# Squares that vanish on the high-spin state: the three half-filled orbitals of MgSe⁺ at 3.05 Å, taken as a quartet

MgSe⁺, with its nuclei 3.05 Å apart along z. We keep 3 electrons in 3 localized ROHF/def2-SVP orbitals of the quartet, and freeze the other 42. Half filled in the mean field: 1 = px(Se), 2 = py(Se), 3 = s(Mg).

H = Σ h_pq E_pq + ½ Σ (pq|rs) (E_pq E_rs − δ_qr E_ps), where E_pq = a†_p↑ a_q↑ + a†_p↓ a_q↓. It is defined by these rounded integrals, in millihartree, with h_pq = h_qp and (pq|rs) = (qp|rs) = (rs|pq). Any others are zero.
h11 = −1166, h22 = −1166, h33 = −801
(11|11) = 437, (11|22) = 387, (11|33) = 163, (22|22) = 437, (22|33) = 163, (33|33) = 300
(12|12) = 25, (13|13) = 2, (23|23) = 2

Proved bounds are rounded outwards. Means, estimates and other approximate numbers below are rounded one at a time, so a list of them can miss its exact total in the last digit, and one that shows as zero may just be small.

The determinant |↑↑↑⟩, with every spin up, is the only one with its spin, so it is an exact eigenstate. Its energy is E₀ = −1166 − 1166 − 801 + 387 + 163 + 163 − 25 − 2 − 2 = −2449. Is it the lowest state of 3 electrons, and by how much? The aim is to decide that by writing H − E₀ as a sum of squares |A|² = A†A with nothing left over.

Diagonalizing in floating point finds no lower state, so try to prove that there is none.

## Which squares can appear

The squares must add up to zero in this state, so each A must annihilate it. Write E12 for E_pq with p = 1 and q = 2, n1 = E11 and T12 = E12 + E21. The state has no singlet pair to remove and no room to add one, so P_pp = a_p↓ a_p↑ and P_pq = a_q↓ a_p↑ + a_p↓ a_q↑ annihilate it, and so do their adjoints. No electron can move either, so E_pq − δ_pq annihilates it too. Operators that remove a triplet pair don't, so the repulsion of triplet pairs has to be disposed of in some other way. Between the pairs pq and rs it is (pr|qs) − (ps|qr), with the lower triangle
12: 362
13: 0, 161
23: 0, 0, 161

## Cancelling the triplet repulsion

Each electron has two partners, so for any symmetric matrix λ we may subtract λ(1) + λ(2) from the repulsion of every pair if we add 2 λ to h. With three orbitals, λ has just as many elements as the triplet matrix, and cancels it exactly. The diagonal needs λ_pp + λ_qq = (pp|qq) − (pq|pq), and the rest λ_pq = (pq|rr) − (pr|rq), where r is the third orbital:
λ11 = 181, λ22 = 181, λ33 = −20

What remains is H − E₀ = Σ M_xy P_x†P_y + f. Between the pairs pq and rs, M is half of (pr|qs) + (ps|qr) for the shifted repulsion:
P11: 75
P22: 25, 75
P33: 2, 2, 340
P12: 0, 0, 0, 25
P13: 0, 0, 0, 0, 2
P23: 0, 0, 0, 0, 0, 2
The one-electron part f vanishes in the high-spin state. With its highest level taken as zero, it is
f = 37 − 37 n3

## Paying for the one-electron part

Let N_s = Σ |P_pp|² + ½ Σ_{p<q} |P_pq|² count the singlet pairs. It equals (3.75 − S(S + 1))/2 for total spin S, and so does the same sum for the adjoints. Call the margin of a matrix the largest γ for which its quadratic form is still a sum of squares after subtracting γ N_s. It is the lowest eigenvalue between normalized pairs, which we round down and check exactly. M has the margin 4, but f favours pairing the electrons in its lowest eigenvectors, and has to be paid for first.

The squares of the adjoints supply one-electron terms. For different p, q and r,
P_pp P_pp† − P_pp† P_pp = 1 − n_p
P_pq P_pq† − P_pq† P_pq = 2 − n_p − n_q
P_pq P_pp† − P_pp† P_pq = −E_pq
P_rq P_rp† − P_rp† P_rq = −E_pq
So look for a symmetric Q with Σ Q_xy (P_y P_x† − P_x† P_y) = f, up to a multiple of the fixed number of electrons. Then what remains is Σ Q_xy P_y P_x† + Σ (M − Q)_xy P_x†P_y. The simplest solution pays for each level with its own P_pp, and for each hop with the P_pp of the lower of its two orbitals:
Q(P33, P33) = 37
Q has the margin 0 and M − Q has 4, so H − E₀ ≥ 4 N_s.

There are more unknowns than equations, so the other pairs can share the load. A numerical search for the largest total margin reaches about 4.0 (computed, not proved), and its rounded Q gains nothing over the simplest solution, so we keep the simplest one.

## Result

So it is proved that the multiplet with S = 3/2 is the only ground state of this Hamiltonian, as Hund's first rule would suggest, with the energy −2449 exactly, and that every other spin lies above it by at least the amount in the table. Only these orbitals take part, and they were optimized for one spin, so this doesn't settle the molecule's own spin.
The last column comes from diagonalizing in floating point, and isn't part of the proof.

| S | N_s | lower bound on its energy minus E₀ | computed |
| --- | --- | --- | --- |
| 1/2 | 1.5 | 6 | 6.0 |

# The same method for the three half-filled orbitals of MgSe⁺ at 3.60 Å, taken as a quartet

MgSe⁺, with its nuclei 3.60 Å apart along z. We keep 3 electrons in 3 localized ROHF/def2-SVP orbitals of the quartet, and freeze the other 42. Half filled in the mean field: 1 = px(Se), 2 = py(Se), 3 = s(Mg).

H = Σ h_pq E_pq + ½ Σ (pq|rs) (E_pq E_rs − δ_qr E_ps), where E_pq = a†_p↑ a_q↑ + a†_p↓ a_q↓. It is defined by these rounded integrals, in millihartree, with h_pq = h_qp and (pq|rs) = (qp|rs) = (rs|pq). Any others are zero.
h11 = −1114, h22 = −1114, h33 = −788
(11|11) = 437, (11|22) = 386, (11|33) = 146, (22|22) = 437, (22|33) = 146, (33|33) = 300
(12|12) = 25, (13|13) = 1, (23|23) = 1

The determinant |↑↑↑⟩, with every spin up, is the only one with its spin, so it is an exact eigenstate. Its energy is E₀ = −1114 − 1114 − 788 + 386 + 146 + 146 − 25 − 1 − 1 = −2365. Is it the lowest state of 3 electrons, and by how much? The aim is to decide that by writing H − E₀ as a sum of squares |A|² = A†A with nothing left over.

Diagonalizing in floating point finds no lower state, so try to prove that there is none.

## Which squares can appear

The state has no singlet pair to remove and no room to add one, so P_pp = a_p↓ a_p↑ and P_pq = a_q↓ a_p↑ + a_p↓ a_q↑ annihilate it, and so do their adjoints. Operators that remove a triplet pair don't, so the repulsion of triplet pairs has to be disposed of in some other way. Between the pairs pq and rs it is (pr|qs) − (ps|qr), with the lower triangle
12: 361
13: 0, 145
23: 0, 0, 145

## Cancelling the triplet repulsion

Each electron has two partners, so for any symmetric matrix λ we may subtract λ(1) + λ(2) from the repulsion of every pair if we add 2 λ to h. The diagonal needs λ_pp + λ_qq = (pp|qq) − (pq|pq), and the rest λ_pq = (pq|rr) − (pr|rq), where r is the third orbital:
λ11 = 180.5, λ22 = 180.5, λ33 = −35.5

What remains is H − E₀ = Σ M_xy P_x†P_y + f. Between the pairs pq and rs, M is half of (pr|qs) + (ps|qr) for the shifted repulsion:
P11: 76
P22: 25, 76
P33: 1, 1, 371
P12: 0, 0, 0, 25
P13: 0, 0, 0, 0, 1
P23: 0, 0, 0, 0, 0, 1
The one-electron part f vanishes in the high-spin state. With its highest level taken as zero, it is
f = 106 − 106 n3

## Paying for the one-electron part

Let N_s = Σ |P_pp|² + ½ Σ_{p<q} |P_pq|² count the singlet pairs. It equals (3.75 − S(S + 1))/2 for total spin S, and so does the same sum for the adjoints. M has the margin 2, but f favours pairing the electrons in its lowest eigenvectors, and has to be paid for first.

The simplest solution pays for each level with its own P_pp, and for each hop with the P_pp of the lower of its two orbitals:
Q(P33, P33) = 106
Q has the margin 0 and M − Q has 2, so H − E₀ ≥ 2 N_s.

A numerical search for the largest total margin reaches about 2.0 (computed, not proved), and its rounded Q gains nothing over the simplest solution, so we keep the simplest one.

## Result

So it is proved that the multiplet with S = 3/2 is the only ground state of this Hamiltonian, as Hund's first rule would suggest, with the energy −2365 exactly, and that every other spin lies above it by at least the amount in the table. Only these orbitals take part, and they were optimized for one spin, so this doesn't settle the molecule's own spin.
The last column comes from diagonalizing in floating point, and isn't part of the proof.

| S | N_s | lower bound on its energy minus E₀ | computed |
| --- | --- | --- | --- |
| 1/2 | 1.5 | 3 | 3.0 |

# The same method for the three half-filled orbitals of MgSe⁺ at 4.25 Å, taken as a quartet

MgSe⁺, with its nuclei 4.25 Å apart along z. We keep 3 electrons in 3 localized ROHF/def2-SVP orbitals of the quartet, and freeze the other 42. Half filled in the mean field: 1 = px(Se), 2 = py(Se), 3 = s(Mg).

H = Σ h_pq E_pq + ½ Σ (pq|rs) (E_pq E_rs − δ_qr E_ps), where E_pq = a†_p↑ a_q↑ + a†_p↓ a_q↓. It is defined by these rounded integrals, in millihartree, with h_pq = h_qp and (pq|rs) = (qp|rs) = (rs|pq). Any others are zero.
h11 = −1060, h22 = −1060, h33 = −764
(11|11) = 436, (11|22) = 385, (11|33) = 124, (22|22) = 436, (22|33) = 124, (33|33) = 305
(12|12) = 25, (13|13) = 1, (23|23) = 1

The determinant |↑↑↑⟩, with every spin up, is the only one with its spin, so it is an exact eigenstate. Its energy is E₀ = −1060 − 1060 − 764 + 385 + 124 + 124 − 25 − 1 − 1 = −2278. Is it the lowest state of 3 electrons, and by how much? The aim is to decide that by writing H − E₀ as a sum of squares |A|² = A†A with nothing left over.

Diagonalizing in floating point finds no lower state, so try to prove that there is none.

## Which squares can appear

The state has no singlet pair to remove and no room to add one, so P_pp = a_p↓ a_p↑ and P_pq = a_q↓ a_p↑ + a_p↓ a_q↑ annihilate it, and so do their adjoints. Operators that remove a triplet pair don't, so the repulsion of triplet pairs has to be disposed of in some other way. Between the pairs pq and rs it is (pr|qs) − (ps|qr), with the lower triangle
12: 360
13: 0, 123
23: 0, 0, 123

## Cancelling the triplet repulsion

Each electron has two partners, so for any symmetric matrix λ we may subtract λ(1) + λ(2) from the repulsion of every pair if we add 2 λ to h. The diagonal needs λ_pp + λ_qq = (pp|qq) − (pq|pq), and the rest λ_pq = (pq|rr) − (pr|rq), where r is the third orbital:
λ11 = 180, λ22 = 180, λ33 = −57

What remains is H − E₀ = Σ M_xy P_x†P_y + f. Between the pairs pq and rs, M is half of (pr|qs) + (ps|qr) for the shifted repulsion:
P11: 76
P22: 25, 76
P33: 1, 1, 419
P12: 0, 0, 0, 25
P13: 0, 0, 0, 0, 1
P23: 0, 0, 0, 0, 0, 1
The one-electron part f vanishes in the high-spin state. With its highest level taken as zero, it is
f = 178 − 178 n3

## Paying for the one-electron part

Let N_s = Σ |P_pp|² + ½ Σ_{p<q} |P_pq|² count the singlet pairs. It equals (3.75 − S(S + 1))/2 for total spin S, and so does the same sum for the adjoints. M has the margin 2, but f favours pairing the electrons in its lowest eigenvectors, and has to be paid for first.

The simplest solution pays for each level with its own P_pp, and for each hop with the P_pp of the lower of its two orbitals:
Q(P33, P33) = 178
Q has the margin 0 and M − Q has 2, so H − E₀ ≥ 2 N_s.

A numerical search for the largest total margin reaches about 2.0 (computed, not proved), and its rounded Q gains nothing over the simplest solution, so we keep the simplest one.

## Result

So it is proved that the multiplet with S = 3/2 is the only ground state of this Hamiltonian, as Hund's first rule would suggest, with the energy −2278 exactly, and that every other spin lies above it by at least the amount in the table. Only these orbitals take part, and they were optimized for one spin, so this doesn't settle the molecule's own spin.
The last column comes from diagonalizing in floating point, and isn't part of the proof.

| S | N_s | lower bound on its energy minus E₀ | computed |
| --- | --- | --- | --- |
| 1/2 | 1.5 | 3 | 3.0 |

# The same method for 3 electrons in 3 orbitals of the radical [CH]=C=CC with its C1–C2 bond stretched to 1.45 Å

The radical C₄H₅ (SMILES [CH]=C=CC, with its heavy atoms numbered from the left), with its C1–C2 bond stretched from 1.22 to 1.45 Å. Its heavy atoms lie in the xy plane. We keep 3 electrons in 3 localized ROHF/6-31G orbitals of the doublet, and freeze the other 26. Filled in the mean field: 1 = π(C1–C2). Half filled: 2 = pz(C1) − pz(C3). Empty: 3 = π*(C1–C2).

H = Σ h_pq E_pq + ½ Σ (pq|rs) (E_pq E_rs − δ_qr E_ps), where E_pq = a†_p↑ a_q↑ + a†_p↓ a_q↓. It is defined by these rounded integrals, in units of 5 millihartree, with h_pq = h_qp and (pq|rs) = (qp|rs) = (rs|pq). Any others are zero.
h11 = −233, h22 = −218, h33 = −181, h13 = −16
(11|11) = 87, (11|22) = 76, (11|33) = 90, (22|22) = 93, (22|33) = 78, (33|33) = 99
(12|12) = 3, (13|13) = 28, (23|23) = 2
(11|13) = 1, (22|13) = 16, (33|13) = −4
(12|23) = 2

The determinant |↑↑↑⟩, with every spin up, is the only one with its spin, so it is an exact eigenstate. Its energy is E₀ = −233 − 218 − 181 + 76 + 90 + 78 − 3 − 28 − 2 = −421. Is it the lowest state of 3 electrons, and by how much? The aim is to decide that by writing H − E₀ as a sum of squares |A|² = A†A with nothing left over.

Let E be the lowest energy. Diagonalizing in floating point puts it below E₀, so first prove that.

## A trial state

H is small enough to diagonalize numerically, so we use the ground state and its energy to choose a short trial state, allowing up to seven configurations and 26 determinants in all. For an upper bound, mix these configurations, where |2↑0⟩ means a†_1↑ a†_1↓ a†_2↑ acting on the vacuum, and so on:
φ1 = |2↑0⟩
φ2 = |0↑2⟩
The determinant |2↑0⟩ has the energy −2·233 − 218 + 87 + 2·76 − 3 = −448. By the Slater–Condon rules, the lower triangle of ⟨φi|H + 448|φj⟩ is
φ1: 0
φ2: 28, 121
Take ψ = 10 φ1 − 2 φ2. Then ⟨ψ|H + 448|ψ⟩ = −636 and ⟨ψ|ψ⟩ = 104, so E ≤ −448 − 636/104 ≤ −454.11.

That is at least 33.11 below E₀, so the high-spin state isn't the ground state, and something must be left over. The same squares will then bound how much lower the other spins can be.

## Which squares can appear

The state has no singlet pair to remove and no room to add one, so P_pp = a_p↓ a_p↑ and P_pq = a_q↓ a_p↑ + a_p↓ a_q↑ annihilate it, and so do their adjoints. Operators that remove a triplet pair don't, so the repulsion of triplet pairs has to be disposed of in some other way. Between the pairs pq and rs it is (pr|qs) − (ps|qr), with the lower triangle
12: 73
13: 0, 62
23: −14, 0, 76

## Cancelling the triplet repulsion

Each electron has two partners, so for any symmetric matrix λ we may subtract λ(1) + λ(2) from the repulsion of every pair if we add 2 λ to h. The diagonal needs λ_pp + λ_qq = (pp|qq) − (pq|pq), and the rest λ_pq = (pq|rr) − (pr|rq), where r is the third orbital:
λ11 = 29.5, λ22 = 43.5, λ33 = 32.5, λ13 = 14

What remains is H − E₀ = Σ M_xy P_x†P_y + f. Between the pairs pq and rs, M is half of (pr|qs) + (ps|qr) for the shifted repulsion:
P11: 28
P22: 3, 6
P33: 28, 2, 34
P12: 0, 0, 0, 3
P13: −13, 2, −18, 0, 28
P23: 0, 0, 0, 2, 0, 2
The one-electron part f vanishes in the high-spin state. With its highest level taken as zero, it is
f = 73 − 58 n1 − 15 n2 + 12 T13

## Paying for the one-electron part

Let N_s = Σ |P_pp|² + ½ Σ_{p<q} |P_pq|² count the singlet pairs. It equals (3.75 − S(S + 1))/2 for total spin S, and so does the same sum for the adjoints. M has the margin 0.87, but f favours pairing the electrons in its lowest eigenvectors, and has to be paid for first.

The simplest solution pays for each level with its own P_pp, and for each hop with the P_pp of the lower of its two orbitals:
Q(P11, P11) = 58, Q(P22, P22) = 15, Q(P11, P13) = −12
Q has the margin −4.61 and M − Q has −41.27, so H − E₀ ≥ −45.88 N_s.

A numerical search for the largest total margin reaches about −23.31 (computed, not proved), and its rounded Q is
Q(P11, P11) = 47.3, Q(P22, P22) = 6.4, Q(P33, P33) = 3.9, Q(P12, P12) = 14.6, Q(P13, P13) = 2.1, Q(P11, P22) = 2.5, Q(P11, P33) = 13.4, Q(P11, P13) = −10, Q(P22, P33) = 0.7, Q(P33, P13) = −2.8, Q(P12, P23) = 0.8
Q has the margin −0.12 and M − Q has −23.42, so H − E₀ ≥ −23.54 N_s.

## Result

So it is proved that the ground state of this Hamiltonian lies between 33.11 and 35.31 below the high-spin state, and that each spin obeys the bound in the table.
The last column comes from diagonalizing in floating point, and isn't part of the proof.

| S | N_s | lower bound on its energy minus E₀ | computed |
| --- | --- | --- | --- |
| 1/2 | 1.5 | −35.31 | −33.40 |

# The same method for one C–C π bond and one unpaired electron of the radical [CH]=C=CC with its C1–C2 bond stretched to 2.05 Å

The radical C₄H₅ (SMILES [CH]=C=CC, with its heavy atoms numbered from the left), with its C1–C2 bond stretched from 1.22 to 2.05 Å. Its heavy atoms lie in the xy plane. We keep 3 electrons in 3 localized ROHF/6-31G orbitals of the doublet, and freeze the other 26. Filled in the mean field: 1 = π(C1–C2). Half filled: 2 = pz(C1). Empty: 3 = π*(C1–C2).

H = Σ h_pq E_pq + ½ Σ (pq|rs) (E_pq E_rs − δ_qr E_ps), where E_pq = a†_p↑ a_q↑ + a†_p↓ a_q↓. It is defined by these rounded integrals, in units of 5 millihartree, with h_pq = h_qp and (pq|rs) = (qp|rs) = (rs|pq). Any others are zero.
h11 = −208, h22 = −229, h33 = −169, h13 = −31
(11|11) = 78, (11|22) = 79, (11|33) = 78, (22|22) = 113, (22|33) = 69, (33|33) = 91
(12|12) = 4, (13|13) = 29, (23|23) = 2
(11|13) = 7, (22|13) = 25, (33|13) = −9
(12|23) = 3

The determinant |↑↑↑⟩, with every spin up, is the only one with its spin, so it is an exact eigenstate. Its energy is E₀ = −208 − 229 − 169 + 79 + 78 + 69 − 4 − 29 − 2 = −415. Is it the lowest state of 3 electrons, and by how much? The aim is to decide that by writing H − E₀ as a sum of squares |A|² = A†A with nothing left over.

Let E be the lowest energy. Diagonalizing in floating point puts it below E₀, so first prove that.

## A trial state

H is small enough to diagonalize numerically, so we use the ground state and its energy to choose a short trial state, allowing up to seven configurations and 26 determinants in all. For an upper bound, mix these configurations, where |2↑0⟩ means a†_1↑ a†_1↓ a†_2↑ acting on the vacuum, and so on:
φ1 = |2↑0⟩
φ2 = |0↑2⟩
φ3 = |↑↑↓⟩ − |↑↓↑⟩
The determinant |2↑0⟩ has the energy −2·208 − 229 + 78 + 2·79 − 4 = −413. By the Slater–Condon rules, the lower triangle of ⟨φi|H + 413|φj⟩ is
φ1: 0
φ2: 29, 73
φ3: −4, 21, 37
Take ψ = 10 φ1 − 4 φ2 + 2 φ3. Then ⟨ψ|H + 413|ψ⟩ = −1500 and ⟨ψ|ψ⟩ = 124, so E ≤ −413 − 1500/124 ≤ −425.09.

That is at least 10.09 below E₀, so the high-spin state isn't the ground state, and something must be left over.

## Which squares can appear

The state has no singlet pair to remove and no room to add one, so P_pp = a_p↓ a_p↑ and P_pq = a_q↓ a_p↑ + a_p↓ a_q↑ annihilate it, and so do their adjoints. Operators that remove a triplet pair don't, so the repulsion of triplet pairs has to be disposed of in some other way. Between the pairs pq and rs it is (pr|qs) − (ps|qr), with the lower triangle
12: 75
13: 0, 49
23: −22, 0, 67

## Cancelling the triplet repulsion

Each electron has two partners, so for any symmetric matrix λ we may subtract λ(1) + λ(2) from the repulsion of every pair if we add 2 λ to h. The diagonal needs λ_pp + λ_qq = (pp|qq) − (pq|pq), and the rest λ_pq = (pq|rr) − (pr|rq), where r is the third orbital:
λ11 = 28.5, λ22 = 46.5, λ33 = 20.5, λ13 = 22

What remains is H − E₀ = Σ M_xy P_x†P_y + f. Between the pairs pq and rs, M is half of (pr|qs) + (ps|qr) for the shifted repulsion:
P11: 21
P22: 4, 20
P33: 29, 2, 50
P12: 0, 0, 0, 4
P13: −15, 3, −31, 0, 29
P23: 0, 0, 0, 3, 0, 2
The one-electron part f vanishes in the high-spin state. With its highest level taken as zero, it is
f = 31 − 23 n1 − 8 n2 + 13 T13

## Paying for the one-electron part

Let N_s = Σ |P_pp|² + ½ Σ_{p<q} |P_pq|² count the singlet pairs. It equals (3.75 − S(S + 1))/2 for total spin S, and so does the same sum for the adjoints. M has the margin −0.33, but f favours pairing the electrons in its lowest eigenvectors, and has to be paid for first.

The simplest solution pays for each level with its own P_pp, and for each hop with the P_pp of the lower of its two orbitals:
Q(P11, P11) = 23, Q(P22, P22) = 8, Q(P11, P13) = −13
Q has the margin −10.19 and M − Q has −19.14, so H − E₀ ≥ −29.33 N_s.

A numerical search for the largest total margin reaches about −7.59 (computed, not proved), and its rounded Q is
Q(P11, P11) = 22, Q(P22, P22) = 10.9, Q(P33, P33) = 6, Q(P12, P12) = 7.2, Q(P13, P13) = 4.1, Q(P23, P23) = 0.2, Q(P11, P22) = 3, Q(P11, P33) = 11.5, Q(P11, P13) = −9.3, Q(P22, P33) = 1.3, Q(P33, P13) = −4.9, Q(P12, P23) = 1.2
Q has the margin −0.02 and M − Q has −7.59, so H − E₀ ≥ −7.61 N_s.

## Result

So it is proved that the ground state of this Hamiltonian lies between 10.09 and 11.42 below the high-spin state, and that each spin obeys the bound in the table.
The last column comes from diagonalizing in floating point, and isn't part of the proof.

| S | N_s | lower bound on its energy minus E₀ | computed |
| --- | --- | --- | --- |
| 1/2 | 1.5 | −11.415 | −10.14 |

# The same method for one C–C π bond and one unpaired electron of the radical [CH]=C=CC with its C1–C2 bond stretched to 2.50 Å

The radical C₄H₅ (SMILES [CH]=C=CC, with its heavy atoms numbered from the left), with its C1–C2 bond stretched from 1.22 to 2.50 Å. Its heavy atoms lie in the xy plane. We keep 3 electrons in 3 localized ROHF/6-31G orbitals of the doublet, and freeze the other 26. Filled in the mean field: 1 = π(C1–C2). Half filled: 2 = pz(C1). Empty: 3 = π*(C1–C2).

H = Σ h_pq E_pq + ½ Σ (pq|rs) (E_pq E_rs − δ_qr E_ps), where E_pq = a†_p↑ a_q↑ + a†_p↓ a_q↓. It is defined by these rounded integrals, in units of 5 millihartree, with h_pq = h_qp and (pq|rs) = (qp|rs) = (rs|pq). Any others are zero.
h11 = −184, h22 = −208, h33 = −184, h13 = −21
(11|11) = 73, (11|22) = 63, (11|33) = 75, (22|22) = 117, (22|33) = 79, (33|33) = 83
(12|12) = 2, (13|13) = 34, (23|23) = 4
(11|13) = −7, (22|13) = 30, (33|13) = 4
(12|23) = 3

The determinant |↑↑↑⟩, with every spin up, is the only one with its spin, so it is an exact eigenstate. Its energy is E₀ = −184 − 208 − 184 + 63 + 75 + 79 − 2 − 34 − 4 = −399. Is it the lowest state of 3 electrons, and by how much? The aim is to decide that by writing H − E₀ as a sum of squares |A|² = A†A with nothing left over.

Let E be the lowest energy. Diagonalizing in floating point puts it below E₀, so first prove that.

## A trial state

H is small enough to diagonalize numerically, so we use the ground state and its energy to choose a short trial state, allowing up to seven configurations and 26 determinants in all. For an upper bound, mix these configurations, where |2↑0⟩ means a†_1↑ a†_1↓ a†_2↑ acting on the vacuum, and so on:
φ1 = |2↑0⟩
φ2 = |0↑2⟩
φ3 = |↑↑↓⟩ − 2|↑↓↑⟩ + |↓↑↑⟩
The determinant |2↑0⟩ has the energy −2·184 − 208 + 73 + 2·63 − 2 = −379. By the Slater–Condon rules, the lower triangle of ⟨φi|H + 379|φj⟩ is
φ1: 0
φ2: 34, 40
φ3: −9, 9, −66
Take ψ = 50 φ1 − 29 φ2 + 11 φ3. Then ⟨ψ|H + 379|ψ⟩ = −88588 and ⟨ψ|ψ⟩ = 4067, so E ≤ −379 − 88588/4067 ≤ −400.78.

That is at least 1.78 below E₀, so the high-spin state isn't the ground state, and something must be left over.

## Which squares can appear

The state has no singlet pair to remove and no room to add one, so P_pp = a_p↓ a_p↑ and P_pq = a_q↓ a_p↑ + a_p↓ a_q↑ annihilate it, and so do their adjoints. Operators that remove a triplet pair don't, so the repulsion of triplet pairs has to be disposed of in some other way. Between the pairs pq and rs it is (pr|qs) − (ps|qr), with the lower triangle
12: 61
13: 0, 41
23: −27, 0, 75

## Cancelling the triplet repulsion

Each electron has two partners, so for any symmetric matrix λ we may subtract λ(1) + λ(2) from the repulsion of every pair if we add 2 λ to h. The diagonal needs λ_pp + λ_qq = (pp|qq) − (pq|pq), and the rest λ_pq = (pq|rr) − (pr|rq), where r is the third orbital:
λ11 = 13.5, λ22 = 47.5, λ33 = 27.5, λ13 = 27

What remains is H − E₀ = Σ M_xy P_x†P_y + f. Between the pairs pq and rs, M is half of (pr|qs) + (ps|qr) for the shifted repulsion:
P11: 46
P22: 2, 22
P33: 34, 4, 28
P12: 0, 0, 0, 2
P13: −34, 3, −23, 0, 34
P23: 0, 0, 0, 3, 0, 4
The one-electron part f vanishes in the high-spin state. With its highest level taken as zero, it is
f = 60 − 44 n1 − 16 n3 + 33 T13

## Paying for the one-electron part

Let N_s = Σ |P_pp|² + ½ Σ_{p<q} |P_pq|² count the singlet pairs. It equals (3.75 − S(S + 1))/2 for total spin S, and so does the same sum for the adjoints. M has the margin −0.33, but f favours pairing the electrons in its lowest eigenvectors, and has to be paid for first.

The simplest solution pays for each level with its own P_pp, and for each hop with the P_pp of the lower of its two orbitals:
Q(P11, P11) = 44, Q(P33, P33) = 16, Q(P11, P13) = −33
Q has the margin −29.6 and M − Q has −31.95, so H − E₀ ≥ −61.55 N_s.

A numerical search for the largest total margin reaches about −2.10 (computed, not proved), and its rounded Q is
Q(P11, P11) = 35.9, Q(P22, P22) = 5.5, Q(P33, P33) = 9.5, Q(P12, P12) = 2.3, Q(P13, P13) = 14.3, Q(P23, P23) = 0.7, Q(P11, P33) = 18.5, Q(P11, P13) = −22.6, Q(P33, P13) = −11.6, Q(P12, P23) = 1.2
Q has the margin −0.04 and M − Q has −2.11, so H − E₀ ≥ −2.15 N_s.

## Result

So it is proved that the ground state of this Hamiltonian lies between 1.78 and 3.23 below the high-spin state, and that each spin obeys the bound in the table.
The last column comes from diagonalizing in floating point, and isn't part of the proof.

| S | N_s | lower bound on its energy minus E₀ | computed |
| --- | --- | --- | --- |
| 1/2 | 1.5 | −3.225 | −2.60 |